The order of the low levels of BeLiH⁶⁺ (line with spacings R and 3R/2, R = 1 bohr)

Two electrons move in the continuum around fixed nuclei: Li, H and Be lie on a line in that order, with spacings R and 3R/2, where R = 1. In atomic units Ĥ = h₁ + h₂ + 1/r₁₂, with h = −∇²/2 − 3/r_Li − 1/r_H − 4/r_Be. Energies omit the nuclear repulsion, 3/1 + 4/1.5 + 12/2.5 ≈ 10.467. The point group is C∞v, of whose rotations about the z axis only multiples of 45° are used to sort the states. Levels are numbered 1¹Σ⁺, 2¹Σ⁺, … in each sector. How much of their order can be proved?

Bounds are rounded outwards (lower ones down, upper ones up). Gaps come from the printed numbers.

The states of h below −2.05 are counted by the eigenvalues above 1 of its Birman–Schwinger kernel. Expanding that in 1518 Sturmians, with a bound on the rest, shows that eigenvalue number 18 is at most 0.959, so there are only 17: 7×σ + 4×π + δ. Gaussian orbitals |i⟩ approximate those, and 5×σ + 3×π more allow for correlation. Bounds on their residuals prove h ≥ Σ eᵢ|i⟩⟨i| − 2.05(1 − P), where P projects on all 28. These are the main ones used below, with their radius about the centre of charge, their mean inverse distance from each kind of centre (which shows where they sit) and their e:

orbital | √⟨r²⟩ | ⟨1/r_Li⟩ | ⟨1/r_H⟩ | ⟨1/r_Be⟩ | e
1σ | 1.19 | 0.40 | 0.68 | 3.99 | −9.878
2σ | 1.40 | 2.90 | 1.13 | 0.43 | −7.186
3σ | 1.02 | 0.97 | 1.49 | 0.88 | −4.895
1π | 1.48 | 0.52 | 0.74 | 0.90 | −3.885
4σ | 2.1 | 0.34 | 0.49 | 1.04 | −3.397
2π | 1.7 | 0.78 | 0.73 | 0.63 | −3.268
6σ | 2.1 | 0.85 | 0.62 | 0.53 | −2.841

Without repulsion a configuration has its bare energy, the sum of its e. A state with an electron outside P is only known to lie above −9.878 − 2.05 = −11.928, a ceiling on every bound from these orbitals. Bazley's projection restores part of the repulsion: by Cauchy–Schwarz, 1/r₁₂ is at least the operator that is (Q r₁₂ Q)⁻¹ on a set Q of configurations and 0 elsewhere, so that replacement lowers every level. Here Q holds all 784 products, and the true Ĥ in the same space gives upper bounds (23 s). Each gap is relative to the level's distance below the one-electron ion at −9.875.

level | leading configuration (uncertified) | its bare energy | lower | upper | gap
1¹Σ⁺ | (1σ)² 97% | −9.878 − 9.878 = −19.756 | −17.648 | −17.401 | 3.3%
1³Σ⁺ | 1σ 2σ over 99% | −9.878 − 7.186 = −17.064 | −16.641 | −16.634 | 0.10%
2¹Σ⁺ | 1σ 2σ over 99% | −9.878 − 7.186 = −17.064 | −16.639 | −16.630 | 0.13%
2³Σ⁺ | 1σ 3σ 98% | −9.878 − 4.895 = −14.773 | −14.049 | −14.035 | 0.34%
3¹Σ⁺ | 1σ 3σ 96% | −9.878 − 4.895 = −14.773 | −13.984 | −13.947 | 0.91%
1³Π | 1σ 1π 83% | −9.878 − 3.885 = −13.763 | −13.060 | −13.045 | 0.47%
1¹Π | 1σ 1π 76% | −9.878 − 3.885 = −13.763 | −13.038 | −13.017 | 0.67%
4¹Σ⁺ | (2σ)² 94% | −7.186 − 7.186 = −14.372 | −12.842 | −12.721 | 4.3%
3³Σ⁺ | 1σ 4σ 56% | −9.878 − 3.397 = −13.275 | −12.568 | −12.543 | 0.94%
2³Π | 1σ 2π 81% | −9.878 − 3.268 = −13.146 | −12.535 | −12.499 | 1.4%
5¹Σ⁺ | 1σ 6σ 36% | −9.878 − 2.841 = −12.719 | −12.532 | −12.500 | 1.2%
2¹Π | 1σ 2π 72% | −9.878 − 3.268 = −13.146 | −12.487 | −12.427 | 2.4%
4³Σ⁺ | 1σ 4σ 41% | −9.878 − 3.397 = −13.275 | −12.391 | −12.358 | 1.3%

The same calculation puts every other level at −12.341 or above, so exactly 5·1 + 2·2 + 4·3 + 2·6 = 33 states lie lower, counting each level's spin and spatial degeneracy. The proved order is 1¹Σ⁺ < {1³Σ⁺, 2¹Σ⁺} < 2³Σ⁺ < 3¹Σ⁺ < 1³Π < 1¹Π < 4¹Σ⁺ < 3³Σ⁺ < {2³Π, 5¹Σ⁺} < 2¹Π < 4³Σ⁺, with overlapping enclosures in braces. Repulsion puts 1¹Π below 4¹Σ⁺, although 1σ 1π starts 0.609 above (2σ)².

Separate Temple–Lehmann bounds with correlated Gaussians narrow 1¹Σ⁺ to [−17.4180747, −17.4180382], 1³Σ⁺ to [−16.6351501, −16.6351183], 2¹Σ⁺ to [−16.63190, −16.63178] and 1³Π to [−13.04942, −13.04761]. That sharpens the order to 1¹Σ⁺ < 1³Σ⁺ < 2¹Σ⁺ < 2³Σ⁺ < 3¹Σ⁺ < 1³Π < 1¹Π < 4¹Σ⁺ < 3³Σ⁺ < {2³Π, 5¹Σ⁺} < 2¹Π < 4³Σ⁺.

Where one configuration makes up at least half of both a triplet and a singlet of the same symmetry, the best of these enclosures test Hund's rule. The means are those of the pure configuration in each spin:

configuration | levels | ⟨r₁₂⟩ | ⟨1/r₁₂⟩ | singlet − triplet | lower level
1σ 2σ | 1³Σ⁺, 2¹Σ⁺ | 2.44, 2.44 | 0.426, 0.429 | [0.0032183, 0.0033701] | triplet
1σ 3σ | 2³Σ⁺, 3¹Σ⁺ | 1.55, 1.51 | 0.765, 0.880 | [0.051, 0.102] | triplet
1σ 1π | 1³Π, 1¹Π | 1.49, 1.43 | 0.830, 0.938 | [0.00961, 0.03242] | triplet
1σ 2π | 2³Π, 2¹Π | 2.17, 2.15 | 0.589, 0.646 | [0.012, 0.108] | triplet